Ground-state bootstrap of two coupled Kerr oscillators with one-photon driving

Bosonic modes a and b have, with no cut-off on the number of quanta,
  H = a†²a² − a†a − 0.25(a† + a) + 2b†²b² − b†b − (a†²b + b†a²).
Bound its lowest eigenvalue E₀ on both sides.

Bounds, including derived ones, are rounded outwards (lower ones down, upper ones up). Widths, growth factors and percentages come from the printed numbers.

Means are taken in a ground state, averaged over complex conjugation, so they are real. The equations of motion are
  [a, H] = 2a†a² − 2a†b − a − 0.25
  [b, H] = 4b†b² − a² − b
Stationarity, ⟨[O, H]⟩ = 0, gives
  O = a: 2⟨a†a²⟩ − 2⟨b†a⟩ − ⟨a⟩ − 0.25 = 0
  O = b: 4⟨b†b²⟩ − ⟨a²⟩ − ⟨b⟩ = 0
  O = a²: 4⟨a†a³⟩ − 4⟨a†ab⟩ − 0.5⟨a⟩ − 2⟨b⟩ = 0
  O = a†b: −2⟨a†b†a²⟩ + 4⟨b†²ab⟩ − ⟨a†a²⟩ + 2⟨b†ab⟩ + 0.25⟨b⟩ = 0
  O = ab: 2⟨a†a²b⟩ + 4⟨b†ab²⟩ − ⟨a³⟩ − 2⟨b†²a⟩ − 2⟨ab⟩ − 0.25⟨b⟩ = 0
No operator lowers the ground energy, so ⟨O†[H, O]⟩ ≥ 0:
  O = a: −2⟨a†²a²⟩ + 2⟨b†a²⟩ + ⟨a†a⟩ + 0.25⟨a⟩ ≥ 0
  O = a†: 2⟨a†²a²⟩ − 2⟨b†a²⟩ + 3⟨a†a⟩ − 0.25⟨a⟩ − 1 ≥ 0
  O = b: −4⟨b†²b²⟩ + ⟨b†a²⟩ + ⟨b†b⟩ ≥ 0
  O = b†: 4⟨b†²b²⟩ − ⟨b†a²⟩ + 7⟨b†b⟩ − 1 ≥ 0
  O = a†a: 4⟨b†a²⟩ + 0.25⟨a⟩ ≥ 0
  O = a†b: 2⟨a†²b†a²b⟩ − 4⟨a†b†²ab²⟩ + ⟨a†b†a³⟩ − 2⟨b†²a²b⟩ + 4⟨a†b†ab⟩ − 4⟨b†²b²⟩ + ⟨b†a²⟩ − 0.25⟨b†ab⟩ ≥ 0

For a short certificate, H equals −4.34 + v†Gv, where the positive pivots of G's Gaussian elimination show that it is a sum of squares:
  v = (a², b†b, a†a, b, a, b†, a†, 1), G = [0.685, 0, 0, −1, −0.0468, 0, 0, 0.002; 0, 2, 0, 0.0578, −0.022, −0.0578, 0.022, −2.26; 0, 0, 0.315, −0.045, 0.1068, 0.045, −0.06, −0.712; −1, 0.0578, −0.045, 1.506, 0.015, 0, −0.0065, 0.082; −0.0468, −0.022, 0.1068, 0.015, 0.0859, 0.0065, −0.002, −0.274; 0, −0.0578, 0.045, 0, 0.0065, 0.014, −0.015, −0.0242; 0, 0.022, −0.06, −0.0065, −0.002, −0.015, 0.0231, 0.084; 0.002, −2.26, −0.712, 0.082, −0.274, −0.0242, 0.084, 4.3029], pivots ≈ 0.69, 2.0, 0.32, 0.038, 0.0094, 0.0040, 0.0029, 0.064
So E₀ ≥ −4.34. With squares only, the optimum has ⟨(b†b − 1)(b†b − 2)⟩ = −0.073, which no whole number of quanta allows. Imposing the sign of such products, near the mean numbers that diagonalization gives for the Kerr modes and their total, closes 2.5% of its distance from the best upper bound found below.

By themselves, squares O†O with O above degree 2 add nothing, since their leading terms can't cancel. They count in the rows that impose both ⟨O†O⟩ ≥ 0 and ⟨O†[H, O]⟩ ≥ 0, which do not use the products. The table has the least and greatest ⟨H⟩ that the constraints allow, for all O up to a degree, from exactly checked semidefinite duals. The width between them is relative to 1.32, the best upper bound's gain over the best coherent state, whose energy is about −2.097.

constraints | free moments | lower | upper | width | seconds
squares only | 37 | −3.988 | none | — | 0.04
squares and such products | 37 | −3.974 | none | — | 0.08
both, degree 2 | 55 | −3.89 | −0.72 | 2.4 | 0.1
both, degree 3 | 126 | −3.447 | −2.68 | 0.58 | 2
both, degree 4 | 236 | −3.41824400 | −3.41824399 | 7.6×10⁻⁹ | 37

A trial state with 30 oscillator states a mode gives E₀ ≤ −3.41824399. With constraints left out at degree 3, each bound's distance from the opposite end of the best interval, [−3.41824400, −3.41824399], grows by the factor in brackets:

restriction | lower | upper
O above degree 2 only annihilates | −3.86 (×15) | −1.29 (×2.9)
O above degree 2 has at most one creation operator | −3.497 (×2.7) | −1.81 (×2.2)
no O above degree 2 mixes modes | −3.77 (×12) | −1.72 (×2.3)
⟨O†[H, O]⟩ ≥ 0 only to degree 2, stationarity kept | −3.467 (×1.7) | −1.88 (×2.1)
⟨O†O⟩ only to degree 2 | −3.83 (×14) | −1.66 (×2.4)

With ⟨H⟩ at most the trial state's energy, the constraints bound other means, beside uncertified values.

mean of | certified at degree 3 | an optimum with squares only
a†a | [1.63, 1.77] | 2.08
b†b | [0.98, 1.12] | 1.11
a†²a² | [1.86, 2.27] | 2.40
a† + a | [1.81, 2.16] | 1.00
a†² + a² | [1.19, 1.52] | 0.28
a†b + b†a | [1.54, 1.89] | 0.75
a†b† + ab | [0.21, 0.54] | 0.034
a†b†ab | [1.32, 1.61] | 2.27

The best coherent state, rounded to a = 1.2 and b = 0.8, gives E₀ ≤ −2.091. On the Fock states |0, 2⟩, |1, 1⟩, |2, 1⟩, |3, 0⟩, |3, 1⟩,
  H = [2, 0, −2, 0, 0; 0, −2, −0.25√2, −√6, 0; −2, −0.25√2, −1, 0, −0.25√3; 0, −√6, 0, 3, 0; 0, 0, −0.25√3, 0, 2],
and the vector (0.11, 1, 0.28, 0.4, 0.02) gives E₀ ≤ −3.08. The ratio ⟨a†²a²⟩/⟨a†a⟩² is in [0.59, 0.86], so the number distribution is narrower than Poisson's.